Density-matrix bounds for ClCO as O–C–Cl bends, (5e, 4o)

The model geometry is Cs, with these bond lengths in Å: C–O 1.16; C–Cl 1.77. Angle: Cl–C–O 129°. From there the angle O–C–Cl is set to θ = 90°, 105°, 120°, 135°, 150°, 165° and 180°. At each point H is the Coulomb Hamiltonian of 5 electrons in the 4 natural orbitals of a ²A′ CASSCF/cc-pVDZ solution, with 13 inner orbitals (11 a′, 2 a″) kept full. This finite model is defined by its integrals in double precision, and its lower bounds say nothing about the continuum.

Orbitals at 135° (Cs labels; main atomic weights):
1 (a′): in-plane π(C–O); O 2p 70%, C 2p 17%
2 (a″): π(C–O); O 2p 68%, C 2p 31%
3 (a′): in-plane π*(C–O); C 2p 40%, C 2s 26%, O 2p 17%
4 (a″): π*(C–O); C 2p 63%, O 2p 31%

E(θ) is H's lowest doublet eigenvalue, in millihartree (mEh) from −572.182 hartree. The correlation energy will mean its depth below Φ, the high-spin determinant of these orbitals with most weight in that state. How do the lower bounds hold up along this path, and what do they prove about its shape?

Energy bounds are rounded outwards (lower ones down, upper ones up). The gaps and percentages that follow come from the printed numbers, and are rounded up where marked ≤.

⟨H⟩ is linear in the one- and two-electron density matrices (the moments), so its minimum under conditions that every state obeys is a lower bound, here certified in interval arithmetic. The minimizing moments are called the optimum. With annihilators a, occupations n = a†a and their total N, ⟨B†B⟩ ≥ 0 for any linear combination B of monomials aa (D), a†a† (Q) or a†a (G). For aaa (T1) or a†aa (T2), the three-electron terms cancel in ⟨B†B + BB†⟩ ≥ 0. With S_z = S = 1/2, the sum rules are ⟨X(N↑ − 3)⟩ = ⟨X(N↓ − 2)⟩ = ⟨XS₊⟩ = 0 for X = 1 or a†a.

Full CI gives the trial state Ψ (²A′), which is numerically exact, so the gaps below are the lower bounds' own slack.
θ | natural occupations | weight of Φ | correlation energy | E ≤
90° | 1.97 1.94 1.03 0.07 | 0.95 | 50.6 | 20.300
105° | 1.97 1.93 1.03 0.07 | 0.95 | 52.4 | −25.555
120° | 1.98 1.93 1.02 0.07 | 0.95 | 48.5 | −45.996
135° | 1.98 1.93 1.01 0.07 | 0.96 | 45.6 | −45.908
150° | 1.99 1.94 1.01 0.07 | 0.96 | 43.4 | −29.582
165° | 1.99 1.94 1.01 0.06 | 0.96 | 41.9 | 0.503
180° | 1.98 1.94 1.02 0.06 | 0.96 | 47.1 | 41.553

Lower bounds, with each gap as a share of the correlation energy:
θ | DQ | DQG | DQG+T1 | DQG+T1+T2
90° | −47.6 (134%) | 19.038 (2.5%) | 20.299 (≤ 0.0020%) | 20.299 (≤ 0.0020%)
105° | −87.0 (117%) | −26.493 (1.8%) | −25.556 (≤ 0.0020%) | −25.556 (≤ 0.0020%)
120° | −98.7 (109%) | −46.646 (1.3%) | −45.997 (≤ 0.0021%) | −45.997 (≤ 0.0021%)
135° | −92.2 (102%) | −46.412 (1.1%) | −45.909 (≤ 0.0022%) | −45.909 (≤ 0.0022%)
150° | −71.3 (96%) | −30.004 (0.97%) | −29.583 (≤ 0.0024%) | −29.583 (≤ 0.0024%)
165° | −37.9 (92%) | 0.125 (0.90%) | 0.502 (≤ 0.0024%) | 0.502 (≤ 0.0024%)
180° | −14.4 (119%) | 40.770 (1.7%) | 41.552 (≤ 0.0022%) | 41.552 (≤ 0.0022%)
mean seconds | 0.01 | 0.03 | 0.04 | 0.1

Next is the DQG optimum, uncertified. An eigenvalue is the least value of a condition's mean square over B with coefficients of norm 1 (– if above −10⁻⁵).
θ | DQG gap | largest difference from Ψ's occupations | T1 eigenvalue | T2 eigenvalue | gap closed by T1
90° | 1.262 | 0.0045 | −0.0024 | −0.0028 | 99.9%
105° | 0.938 | 0.0027 | −0.0018 | −0.0020 | 99.9%
120° | 0.650 | 0.0017 | −0.0013 | −0.0014 | 99.8%
135° | 0.504 | 0.0013 | −0.0010 | −0.0012 | 99.8%
150° | 0.422 | 0.0010 | −0.00084 | −0.00098 | 99.8%
165° | 0.378 | 0.0009 | −0.00073 | −0.00087 | 99.7%
180° | 0.783 | 0.0022 | −0.0013 | −0.0014 | 99.9%

At 90°, where the DQG gap is largest in mEh, Ψ has the leading weights |2210⟩ 0.954, |1121⟩ 0.027, |2012⟩ 0.016 (digits are occupations of that point's natural orbitals, in order). The DQG optimum violates T1, for example on orbitals 1 [in-plane π(C–O)], 2 [π(C–O)], 3 [mixed] and 4 [π*(C–O)]. Take B₁ = a₄↓a₄↑a₃↓ and B₂ = a₄↓a₂↑a₁↓ (braces are anticommutators).
rounded mean of | Ψ | DQG
{B₁†, B₁} = n₃↓n₄↑n₄↓ + (1−n₃↓)(1−n₄↑)(1−n₄↓) = 1 − n₃↓ − n₄↑ − n₄↓ + n₃↓n₄↑ + n₃↓n₄↓ + n₄↑n₄↓ | 0.9546 | 0.9521
{B₂†, B₂} = n₁↓n₂↑n₄↓ + (1−n₁↓)(1−n₂↑)(1−n₄↓) | 0.0170 | 0.0183
{B₁†, B₂} = [n₄↓ + (1−n₄↓)]a†₃↓a†₄↑a₂↑a₁↓ = a†₃↓a†₄↑a₂↑a₁↓ | −0.1272 | −0.1346
In the last column the cross term's size exceeds the Cauchy–Schwarz limit √(0.9521×0.0183) = 0.1320. For B = B₁ + 7B₂, ⟨B†B + BB†⟩ = 0.9521 + 49×0.0183 − 14×0.1346 = −0.0356, against 0.0068 in Ψ. Alone, this 2×2 block gives E ≥ 19.097, closing 4.7% of the gap.

At 135°, Ψ has the leading weights |2210⟩ 0.957, |2012⟩ 0.024, |1121⟩ 0.014. The DQG optimum violates T1, for example on orbitals 1 [in-plane π(C–O)], 2 [π(C–O)], 3 [in-plane π*(C–O)] and 4 [π*(C–O)]. Take B₁ = a₂↓a₂↑a₁↓, B₂ = a₄↑a₃↓a₂↓ and B₃ = a₄↓a₃↓a₂↑.
rounded mean of | Ψ | DQG
{B₁†, B₁} = n₁↓n₂↑n₂↓ + (1−n₁↓)(1−n₂↑)(1−n₂↓) = 1 − n₁↓ − n₂↑ − n₂↓ + n₁↓n₂↑ + n₁↓n₂↓ + n₂↑n₂↓ | 0.9581 | 0.9571
{B₂†, B₂} = n₂↓n₃↓n₄↑ + (1−n₂↓)(1−n₃↓)(1−n₄↑) | 0.0092 | 0.0097
{B₃†, B₃} = n₂↑n₃↓n₄↓ + (1−n₂↑)(1−n₃↓)(1−n₄↓) | 0.0051 | 0.0051
{B₁†, B₂} = [n₂↓ + (1−n₂↓)]a†₁↓a†₂↑a₄↑a₃↓ = a†₁↓a†₂↑a₄↑a₃↓ | 0.0924 | 0.0965
{B₁†, B₃} = −[n₂↑ + (1−n₂↑)]a†₁↓a†₂↓a₄↓a₃↓ = −a†₁↓a†₂↓a₄↓a₃↓ | −0.0637 | −0.0682
{B₂†, B₃} = [n₃↓ + (1−n₃↓)]a†₂↓a†₄↑a₄↓a₂↑ = a†₂↓a†₄↑a₄↓a₂↑ | −0.0057 | −0.0060
For B = B₁ − 6B₂ + 5B₃, the last column gives ⟨B†B + BB†⟩ = 0.9571 + 36×0.0097 + 25×0.0051 − 12×0.0965 − 10×0.0682 + 60×0.0060 = −0.0462, against 0.0130 in Ψ. Alone, this 3×3 block gives E ≥ −46.149, closing 52% of the gap.

At 180°, Ψ has the leading weights |2210⟩ 0.961, |2012⟩ 0.022, |1121⟩ 0.015. The DQG optimum violates T1, for example on orbitals 1, 2 [π(C–O)] and 3, 4 [π*(C–O)]. Take B₁ = a₂↓a₂↑a₁↓ and B₂ = a₄↓a₃↓a₂↑.
rounded mean of | Ψ | DQG
{B₁†, B₁} = n₁↓n₂↑n₂↓ + (1−n₁↓)(1−n₂↑)(1−n₂↓) = 1 − n₁↓ − n₂↑ − n₂↓ + n₁↓n₂↑ + n₁↓n₂↓ + n₂↑n₂↓ | 0.9620 | 0.9605
{B₂†, B₂} = n₂↑n₃↓n₄↓ + (1−n₂↑)(1−n₃↓)(1−n₄↓) | 0.0060 | 0.0061
{B₁†, B₂} = −[n₂↑ + (1−n₂↑)]a†₁↓a†₂↓a₄↓a₃↓ = −a†₁↓a†₂↓a₄↓a₃↓ | −0.0746 | −0.0794
In the last column the cross term's size exceeds the Cauchy–Schwarz limit √(0.9605×0.0061) = 0.0765. For B = B₁ + 11B₂, ⟨B†B + BB†⟩ = 0.9605 + 121×0.0061 − 22×0.0794 = −0.0482, against 0.0468 in Ψ. Alone, this 2×2 block gives E ≥ 40.801, closing 4.0% of the gap.

One point's lower bound and another's upper bound enclose E(180°) − E(120°), which the trial energies put at 87.549.
conditions | at least | at most | width over that
DQG | 40.770 − (−45.996) = 86.766 | 41.553 − (−46.646) = 88.199 | 1.6%
DQG+T1 | 41.552 − (−45.996) = 87.548 | 41.553 − (−45.997) = 87.55 | 0.0023%
DQG+T1+T2 | 41.552 − (−45.996) = 87.548 | 41.553 − (−45.997) = 87.55 | 0.0023%
DQG+T1 proves that 120° is the lowest of these points in this orbital space, whereas DQG cannot rule out 135°.